Lower bounds from smaller clusters, for charges (−1, +2, +1, −2, −1) of masses (10, 1.5, 1.5, 1.5, 1)

Five point charges move in continuous three-dimensional space, with H = Σ pᵢ²/2mᵢ + Σᵢ<ⱼ qᵢqⱼ/rᵢⱼ and ħ = 1. Particles 1 to 5 have charges −1, +2, +1, −2, −1 and masses 10, 1.5, 1.5, 1.5, 1. E is the bottom of the spectrum, at zero total momentum. Labels such as 12 name groups of particles. Bound E by splitting H.

Bounds are rounded outwards (lower ones down, upper ones up). Gaps, and percentages of them, come from the printed numbers.

If H is split into pieces, E is at least the sum of their ground energies. An attraction −g/r with kinetic energy νk²/2, where the momentum k is conjugate to the separation, has the ground energy −g²/(2ν). An isolated pair has ν = 1/mᵢ + 1/mⱼ:
attracting pairs | g | ν | energy alone
12 | 2 | 23/30 | −60/23
13 | 1 | 23/30 | −15/23
24 | 4 | 4/3 | −6
25 | 2 | 5/3 | −1.2
34 | 2 | 4/3 | −1.5
35 | 1 | 5/3 | −0.3

Drop the repulsions (14, 15, 23, 45) and divide each particle's kinetic energy equally among its attractions. Rounded down, the pairs get ν₁₂ = ν₁₃ = 0.2722; ν₂₄ = ν₃₄ = 5/9; ν₂₅ = ν₃₅ = 13/18, so E ≥ −½[4/0.2722 + 1/0.2722 + 16/(5/9) + 4/(13/18) + 4/(5/9) + 1/(13/18)] ≥ −30.646. Better, particle 1 gives 0.67 to 12 and 0.33 to 13; 2 gives 0.6 to 12 and 0.4 to 24; 3 gives 0.3 to 13 and 0.7 to 34; 4 gives all to 24; 5 gives 0.67 to 25 and 0.33 to 35. Then ν₁₂ = 0.467; ν₁₃ = 0.233; ν₂₄ = 14/15; ν₂₅ = 0.67; ν₃₄ = 7/15; ν₃₅ = 0.33, and E ≥ −½[4/0.467 + 1/0.233 + 16/(14/15) + 4/0.67 + 4/(7/15) + 1/0.33] ≥ −23.786.

At zero total momentum p₁ can be eliminated, and any combination Σcₙpₙ with cⱼ − cᵢ = 1 (and c₁ = 0) is conjugate to the separation of i and j. A semidefinite program picks
k₁₂ = p₂ + 0.307p₃ + 0.568p₄ + 0.404p₅, ν₁₂ = 0.543
k₁₃ = 0.18p₂ + p₃ + 0.269p₄ + 0.273p₅, ν₁₃ = 0.355
k₂₄ = −0.382p₂ + 0.134p₃ + 0.618p₄ + 0.002p₅, ν₂₄ = 1.156
k₂₅ = −0.167p₂ + 0.044p₃ − 0.045p₄ + 0.833p₅, ν₂₅ = 1.025
k₃₄ = 0.127p₂ − 0.607p₃ + 0.393p₄ − 0.028p₅, ν₃₄ = 0.779
k₃₅ = 0.024p₂ − 0.299p₃ − 0.012p₄ + 0.701p₅, ν₃₅ = 0.553
To three decimals, Σνk² is 0.765p₂² + 0.765p₃² + 0.765p₄² + 1.099p₅² + 0.2p₂·p₃ + 0.198p₂·p₄ + 0.2p₂·p₅ + 0.2p₃·p₄ + 0.199p₃·p₅ + 0.201p₄·p₅, and twice the kinetic energy is 0.767p₂² + 0.767p₃² + 0.767p₄² + 1.1p₅² + 0.2p₂·p₃ + 0.2p₂·p₄ + 0.2p₂·p₅ + 0.2p₃·p₄ + 0.2p₃·p₅ + 0.2p₄·p₅. Unrounded, the latter minus the former is positive semidefinite. So E ≥ −½[4/0.543 + 1/0.355 + 16/1.156 + 4/1.025 + 4/0.779 + 1/0.553] ≥ −17.435.

A triple can also keep part of a repulsion. Each takes a positive part of the kinetic form, which fixes its three ν (rounded here, with their shares of the isolated values; the rest of each is spent in triples that lack that pair). Its energy is at least inf (hφ)/φ for its Hamiltonian h and any φ > 0 (Barta). Here log φ is a polynomial of 255 terms in compactified distances, and Bernstein expansions verify the infimum. With optimized shares:
123: potential −0.18/r₁₂ − 0.29/r₁₃ + 0.24/r₂₃, with ν₁₂ = 0.06623 (8.6%), ν₁₃ = 0.14656 (19%), ν₂₃ = 0.03540 (2.7%). Its pair 13 alone would have −0.2869, and the triple is above −0.2889.
124: potential −1.82/r₁₂ − 1.64/r₂₄ + 2/r₁₄, with ν₁₂ = 0.6263 (82%), ν₂₄ = 0.5095 (38%), ν₁₄ = 0.0844 (11%). Its pair 12 alone would have −2.644, and the triple is above −2.6699.
245: potential −1.08/r₂₄ − 2/r₂₅ + 1.92/r₄₅, with ν₂₄ = 0.3723 (28%), ν₂₅ = 1.2710 (76%), ν₄₅ = 0.6404 (38%). Its pair 25 alone would have −1.574, and the triple is above −1.5880.
134: potential −0.01/r₁₃, with ν₁₃ = 0.006362 (0.83%), ν₃₄ = 0.003602 (0.27%), ν₁₄ = 0.000390 (0.051%). With one attraction only, the hydrogenic formula in the unrounded ν puts it above −0.00786.
135: potential −0.7/r₁₃ − 0.93/r₃₅ + 1/r₁₅, with ν₁₃ = 0.4271 (56%), ν₃₅ = 0.7540 (45%), ν₁₅ = 0.0590 (5.4%). Its pair 13 alone would have −0.5736, and the triple is above −0.5789.
345: potential −0.06/r₃₄ − 0.07/r₃₅ + 0.08/r₄₅, with ν₃₄ = 0.03950 (3.0%), ν₃₅ = 0.05377 (3.2%), ν₄₅ = 0.00110 (0.066%). Its pair 34 alone would have −0.0456, and the triple is above −0.0467.
234: potential −1.28/r₂₄ − 1.94/r₃₄ + 1.76/r₂₃, with ν₂₄ = 0.4449 (33%), ν₃₄ = 0.9315 (70%), ν₂₃ = 0.1837 (14%). Its pair 34 alone would have −2.020, and the triple is above −2.0342.
No attraction goes to 125 or 235. So E ≥ −0.2889 − 2.6699 − 1.5880 − 0.00786 − 0.5789 − 0.0467 − 2.0342 ≥ −7.215.

From above, 300 correlated Gaussians give E ≤ −6.656, in ball arithmetic. Relative to that energy:
pieces | E ≥ | gap | seconds
pairs, equal shares | −30.646 | 360% | –
pairs, tuned shares | −23.786 | 257% | –
pairs, mixed momenta | −17.435 | 162% | 0.05
triples | −7.215 | 8.4% | 130
Thus −7.215 ≤ E ≤ −6.656, from the row for triples. Triples close 95% of the gap that pairs leave.

The rest is uncertified. The triples' own trial energies add up to −7.154, so up to about 11% of their gap comes from bounding them, and the rest from the splitting. With the repulsions dropped, the best triples would give about −16.9. In the Gaussian state the repulsion is 1.06 (14), 0.00490 (15), 0.908 (23) and 0.00980 (45), or 18% of the pairs' gap of 10.779. Each triple's mean in that state exceeds its bound. The last column is the loss, relative to |E|, of the best splitting without that triple and its copies.
triple | mean | excess, over all copies | loss without it
123 | −0.2351 | 0.0538 | 0.80%
124 | −2.5492 | 0.1207 | 46%
245 | −1.5280 | 0.0600 | 19%
134 | −0.00725 | 0.00061 | under 0.5%
135 | −0.5183 | 0.0606 | 6.6%
345 | −0.0097 | 0.0370 | under 0.5%
234 | −1.8091 | 0.2251 | 25%

The relaxations' optimal ⟨1/r⟩, beside the Gaussian state's:
pairs | coupling | pairs' optimum | triples' optimum | Gaussians
12 | −2 | 3.68 | 1.9 | 0.619
13 | −1 | 2.82 | 1.4 | 1.28
14 | +2 | dropped | 0.94 | 0.529
15 | +1 | dropped | 0.24 | 0.00490
23 | +2 | dropped | 0.75 | 0.454
24 | −4 | 3.46 | 2.3 | 2.95
25 | −2 | 1.95 | 0.50 | 0.00490
34 | −2 | 2.57 | 1.2 | 0.479
35 | −1 | 1.81 | 0.42 | 0.00490
45 | +2 | dropped | 0.17 | 0.00490